A Delsarte–Yudin test of an eigenspace embedding of the M23 graph with all antipodes as a ground state of 1/r² on S²¹

N = 506 classical particles lie on the unit sphere in ℝ²², and r is the chord between two. The energy E sums 1/r² over all 127765 pairs, and E₀ is its minimum. The candidate is the vertices of the M23 graph, which is distance-regular with intersection array {112, 75; 1, 60}, projected on the eigenspace −26 of its adjacency matrix and normalized, together with their negatives.

Bounds are rounded outwards (lower ones down, upper ones up). Unlike other decimals, differences from a bound (also as percentages) use its printed value.

A vertex has 112, 140 others at graph distances 1, 2. The eigenvalue equation for the inner products t_i at distance i reads 112t₁ = −26, 1 + 36t₁ + 75t₂ = −26t₁, so they are −13/56, 5/28. Their squares sum to 23/2 over all vertices, which confirms the dimension 253/(23/2) = 22. The negatives repeat each count with the opposite sign.

With t = x·y = 1 − r²/2, a pair has f(t) = 1/(2 − 2t). The zonal polynomials of S²¹ are P₁ = t, P₂ = (22t² − 1)/21, P₃ = (8t³ − t)/7, P₄ = (208t⁴ − 48t² + 1)/161, P₅ = (728t⁵ − 260t³ + 15t)/483, … Decimals are calculated from unrounded values, and then rounded.
t | partners n | f | P₂ | P₃ | P₄ | P₅
−1 | 1 | 1/4 | 1 | −1 | 1 | −1
−13/56 | 112 | 28/69 | 97/10976 | 2899/153664 | −0.0061035 | −0.0014913
−5/28 | 140 | 14/33 | −39/2744 | 365/19208 | −533/268912 | −5925/2151296
5/28 | 140 | 14/23 | −39/2744 | −365/19208 | −533/268912 | 5925/2151296
13/56 | 112 | 28/43 | 97/10976 | −2899/153664 | −0.0061035 | 0.0014913
So E/N = ½ Σ n f = 1494155/11352. The candidate's structure factors S_k = 1 + Σ n P_k are S₁ = 0, S₂ = 0, S₃ = 0, S₄ = 1495/19208, S₅ = 0, so it's a 3-design. Any configuration's S_k are sums of squares, and for h = Σ c_k P_k,
2E/N = 506c₀ − h(1) + Σ n (f − h) + Σ_(k≥1) c_k S_k.
A bound needs h ≤ f and c₁, c₂, … ≥ 0.

In an ideal 4-design, the 505 partners would have Σt = −1, Σt² = 22, Σt³ = −1, Σt⁴ = 15/8. Radau quadrature puts them at −1 and the roots of 24t² − 1, that is at −1, −0.2041, 0.2041, with weights 1, 252, 252. Let h touch f nearby. The divided differences of f at −1, −1/5, −1/5, 1/5, 1/5 are
order 0: 1/4, 5/12, 5/12, 5/8, 5/8
order 1: 5/24, 25/72, 25/48, 25/32
order 2: 25/144, 125/288, 125/192
order 3: 125/576, 625/1152
order 4: 625/2304
Newton's products expand as
t + 1 = 1 + P₁
(t + 1)(t + 1/5) = 27/110 + (6/5) P₁ + (21/22) P₂
(t + 1)(t + 1/5)² = 57/550 + (113/200) P₁ + (147/110) P₂ + (7/8) P₃
(t + 1)(t + 1/5)²(t − 1/5) = 109/22000 + (51/500) P₁ + (2667/7150) P₂ + (21/20) P₃ + (161/208) P₄
So h = 212801/405504 + (5225/9216) P₁ + (40775/73216) P₂ + (4375/9216) P₃ + (100625/479232) P₄. The slack f − h = (625/2304)(t + 1)(t + 1/5)²(t − 1/5)²/(1 − t) is nonnegative on [−1, 1). Hence E₀/N ≥ (506c₀ − h(1))/2 = (506 × 212801/405504 − 7/3)/2, and
131.6030 ≤ E₀/N ≤ 131.6205.

These bounds differ by 0.0175, which is 1.4% of the 1.27 saved over random positions. Of the slack, 10.5% comes from t = −13/56, 5.0% from t = −5/28, 10.3% from t = 5/28, 27.1% from t = 13/56 and 47.1% from S₄.

Lower degrees give 126.0 (degree 1, contacts at −0.002), 128.8 (degree 2, contacts at −1, 0.042) and 131.48 (degree 3, contacts at −0.231, 0.188).